A stack of four layers of electrons

Fermions with the Coulomb interaction fill parallel planes, each with density 1/(πr_s²) and a neutralizing background in that plane, with no tunnelling. In Hartree units, we bound the ground-state energy per particle, ε, for d = 10, 15 and 50.

Layer | Height z | Charge | r_s | Flavours | Principal masses
1 | 0 | −1 | 20 | 2 | 2, 10
2 | d | −1 | 30 | 1 | 0.5, 4.5
3 | 3d | −1 | 15 | 2 | 1
4 | 4d | −1 | 15 | 4 | 2

Bounds on ε are rounded outwards (lower ones down, upper ones up). Gaps and the trial's gain come from the printed numbers.

A layer with ν flavours has kinetic energy at least t = 1/(ν m r_s²), and its Fermi sea has the exchange energy −8/(3π√ν r_s), with m the masses' geometric mean and exchange reduced by the ellipse. From above, each layer is independently a sea, a polarized sea or a crystal (a polarized determinant of Gaussians on a triangular lattice). Let x be its share of the particles.

Layer | Share x | t | Exchange | Best state | Kinetic | Potential
1 | 9/45 | 0.000280 | −0.0288 | crystal | 0.00286 | −0.05253
2 | 4/45 | 0.000741 | −0.0263 | crystal | 0.00292 | −0.03377
3 | 16/45 | 0.00222 | −0.0400 | crystal | 0.00890 | −0.06627
4 | 16/45 | 0.000556 | −0.0283 | crystal | 0.00615 | −0.06852
So Σxt = 0.00111 and ε ≤ −0.0552.

From below (Onsager, Lieb–Narnhofer), smear each charge of layer i, and its background, over a ball of radius Rᵢ, and let zᵢⱼ be the layers' distances. By Newton's theorem that can only lower repulsion. The smeared energy is positive, once the self-energies 3x/(5R) are added. A sheet's potential is −2πn|z|, so unsmearing the backgrounds costs xᵢ⟨|zᵢⱼ + h − h′| − zᵢⱼ⟩/r_s,j² for each ordered pair of layers, h and h′ being heights in their balls. Within a layer that's 18xR/(35r_s²). For hollow shells 3/5 and 18/35 become 1/2 and 2/3.

d = 10 | 1 | 2 | 3 | 4
R | 18.8 | 18.5 | 13.1 | 13.2
R/r_s | 0.94 | 0.62 | 0.87 | 0.88
self-energy | 0.00638 | 0.00288 | 0.01628 | 0.01616
own background | 0.00483 | 0.00094 | 0.01065 | 0.01073
The overlap 3–4 (13.1 + 13.2 > 10) costs 0.00284, 1–2 (18.8 + 18.5 > 10) costs 0.00118 and 2–3 (18.5 + 13.1 > 20) costs 0.00008. The remaining overlaps 1–3 and 2–4 together cost less than 0.00001. So ε ≥ 0.00111 − 0.04170 − 0.02715 − 0.00411, which certifies −0.0719.

d = 15 | 1 | 2 | 3 | 4
R | 19.5 | 21.6 | 14.5 | 14.5
R/r_s | 0.98 | 0.72 | 0.97 | 0.97
self-energy | 0.00615 | 0.00247 | 0.01471 | 0.01471
own background | 0.00501 | 0.00110 | 0.01178 | 0.01178
The overlap 3–4 (14.5 + 14.5 > 15) costs 0.00101 and 1–2 (19.5 + 21.6 > 15) costs 0.00070. The remaining overlap 2–3 costs less than 0.00001. So ε ≥ 0.00111 − 0.03804 − 0.02967 − 0.00172, which certifies −0.0684.

d = 50 | 1 | 2 | 3 | 4
R | 21.6 | 32.4 | 16.2 | 16.2
R/r_s | 1.1 | 1.1 | 1.1 | 1.1
self-energy | 0.00556 | 0.00165 | 0.01317 | 0.01317
own background | 0.00555 | 0.00165 | 0.01317 | 0.01317
The overlap 1–2 costs less than 0.00001. So ε ≥ 0.00111 − 0.03355 − 0.03354 − 0.00001, which certifies −0.0660.

ε ≥ | d = 10 | d = 15 | d = 50
equal shells | −0.0762 (R = 11.3) | −0.0722 (R = 12.3) | −0.0697 (R = 14.1)
unequal shells | −0.0751 | −0.0712 | −0.0687
unequal balls | −0.0719 | −0.0684 | −0.0660
best gap/0.0563, the trial's gain over Σxt | 30% | 23% | 19%